Josephson array at offset charge 1/2 on the face-centred cubic lattice: moment bootstrap

On the infinite face-centred cubic lattice, each site has a phase θ and an integer charge n = −i∂/∂θ. A site has 12 neighbours. With ν = n − 1/2 and θ_ij = θ_i − θ_j,
H = ½ Σ ν_i² − 0.05 Σ_⟨ij⟩ cos θ_ij.
Bound the ground-state energy per site, e.

Bounds and proved ranges are rounded outwards (lower ends down, upper ends up). Gaps come from the rounded bounds.

A first lower bound is an uncertainty relation. Let C + iS = 0.05 Σ_j exp i(θ − θ_j) around a site, so that C² + S² ≤ 0.36. For A = ν − i(2/3)S, A†A ≥ 0 reads ν² ≥ (2/3)C − (4/9)S². A site's energy is at least ½ν² − ½C ≥ (2/9)C² − (1/6)C − 0.08, so e ≥ −0.11125. Using instead ν² ≥ 1/4 and C ≤ 0.6 gives −0.175.

Trial states give the upper bounds 0.0258 from a mean-field product with ⟨n⟩ = 0.50 and |⟨exp iθ⟩| = 0.64; 0.0251 from a product of clusters of 4 sites.

The bootstrap works with the moments of a large periodic lattice's ground state, which stays a ground state when averaged over the space group, complex conjugation, the global phase and (θ, ν) → (−θ, −ν). Let 1 be a neighbour of site 0, with a prime for another such neighbour, and average over the choices. Products are Weyl-ordered. Then
e = ½⟨ν²⟩ − 0.3⟨cos(θ₀ − θ₁)⟩.
Minimizing this under constraints that the ground state obeys gives a lower bound. For any operators O, the matrix ⟨O†O′⟩ is positive (positivity), and ⟨[H, O]⟩ = 0 (stationarity). As no O can lower the energy, the matrix G(O, O′) = ½⟨O†[H, O′] + O′†[H, O]⟩ is positive too (stability). For example,
⟨[H, ν₀ exp i(θ₀ − θ₁)]⟩ = −0.025 − 0.275⟨cos(θ₁ − θ₁′)⟩ − ⟨ν₀ν₁ cos(θ₀ − θ₁)⟩ + ⟨ν₀² cos(θ₀ − θ₁)⟩ + 0.025⟨cos(2θ₀ − 2θ₁)⟩ + 0.275⟨cos(2θ₀ − θ₁ − θ₁′)⟩ = 0
G(ν, ν) = 0.3⟨cos(θ₀ − θ₁)⟩
G(exp(iθ), exp(iθ)) = 1/2
G(ν exp(iθ), ν exp(iθ)) = 1/8 + (3/2)⟨ν²⟩ + 0.3⟨cos(θ₀ − θ₁)⟩
G(exp(iθ), ν exp(iθ)) = 1/4 + ⟨ν²⟩

The first rung is positivity for the operators 1, ν₀, and ν_j and exp ±iθ_0j for the 12 neighbours j of site 0. Later rungs add stationarity and stability, which grow with the moments in use, and these groups of operators (not counting any that the first rung has):
phases (13 operators): exp iθ within one step
doubles (24 operators): exp 2iθ_ij on bonds at site 0
kicks (74 operators): exp iθ_i times 1, ν_i, ν_j or exp iθ_ij on the same bonds
currents (48 operators): ν_i exp ±iθ_ij there
integers: ⟨O†N(N − 1)O′⟩ is positive for phase factors O, as N = n₀ or n₀ + n_j is a whole number
Each dual certificate is checked in interval arithmetic. Its residual is controlled by a priori bounds from ⟨ν²⟩ ≤ 0.86, which holds because e is at most the energy of n = 0.

Each row keeps the earlier constraints. Where there was a choice, the first column shows the gap that each candidate would leave, and the best was taken. Gaps to 0.0251 are relative to the best trial state's gain over the state n = 0, which is 1/8 − 0.0251 = 0.0999.
gap if added | added | moments | largest matrix | e ≥ | gap | seconds (other candidates excluded)
– | first rung | 14 | 38 | −0.0641 | 89% | 0.02
phases 89%, doubles 77%, kicks 55%, currents 56%, integers 69%, stationarity 89%, stability 89% | kicks | 44 | 74 | −0.0300 | 55% | 0.09
phases 55%, doubles 55%, currents 55%, integers 29%, stationarity 53%, stability 55% | integers | 139 | 74 | −0.0034 | 29% | 0.2
phases 29%, doubles 29%, currents 19%, stationarity 26%, stability 28% | currents | 143 | 86 | 0.0058 | 19% | 0.2
phases 19%, doubles 19%, stationarity 19%, stability 19% | doubles | 148 | 110 | 0.0063 | 19% | 0.4
phases 19%, stationarity 19%, stability 19% | stationarity | 148 | 110 | 0.0064 | 19% | 0.3
phases 19%, stability 18% | stability | 428 | 110 | 0.0075 | 18% | 3
– | phases | 428 | 110 | 0.0075 | 18% | 4
The last rung has 34 stationarity equations. Its gap is 51% without integers, 22% without currents, 19% without stationarity, 19% without stability and still 18% without any one of doubles, kicks or phases.

Some optimal moments of the first and last rungs follow. They are uncertified, and quantities at an optimum use their unrounded values. Extremizing a moment on the last rung, with the energy held below the best trial state's, proves a range for it. A dash marks a first-rung moment that isn't in e.
moment | first rung | last rung | proved range
⟨ν²⟩ | 0.114 | 0.289 | 0.263 to 0.350
⟨cos(θ₀ − θ₁)⟩ | 0.40 | 0.46 | 0.35 to 0.50
⟨ν₀ν₁⟩ | – | −0.02 | −0.06 to 0.07
⟨cos(2θ₀ − 2θ₁)⟩ | – | 0.03 | −0.03 to 0.08
At the last optimum, G(exp(iθ), ν exp(iθ))² ≤ G(exp(iθ), exp(iθ)) G(ν exp(iθ), ν exp(iθ)) reads 0.539² ≤ 0.500 × 0.695. In all, 0.0075 ≤ e ≤ 0.0251.

With kicks, integers, currents, doubles and stationarity added, at other Josephson couplings:
factor | e ≥ | trial state's e | ⟨ν²⟩
1/4 | 0.0997 | 0.1047 | 0.249 to 0.270
1/2 | 0.0716 | 0.0813 | 0.249 to 0.296
2 | −0.151 | −0.117 | 0.32 to 0.52
4 | −0.528 | −0.493 | 0.53 to 0.74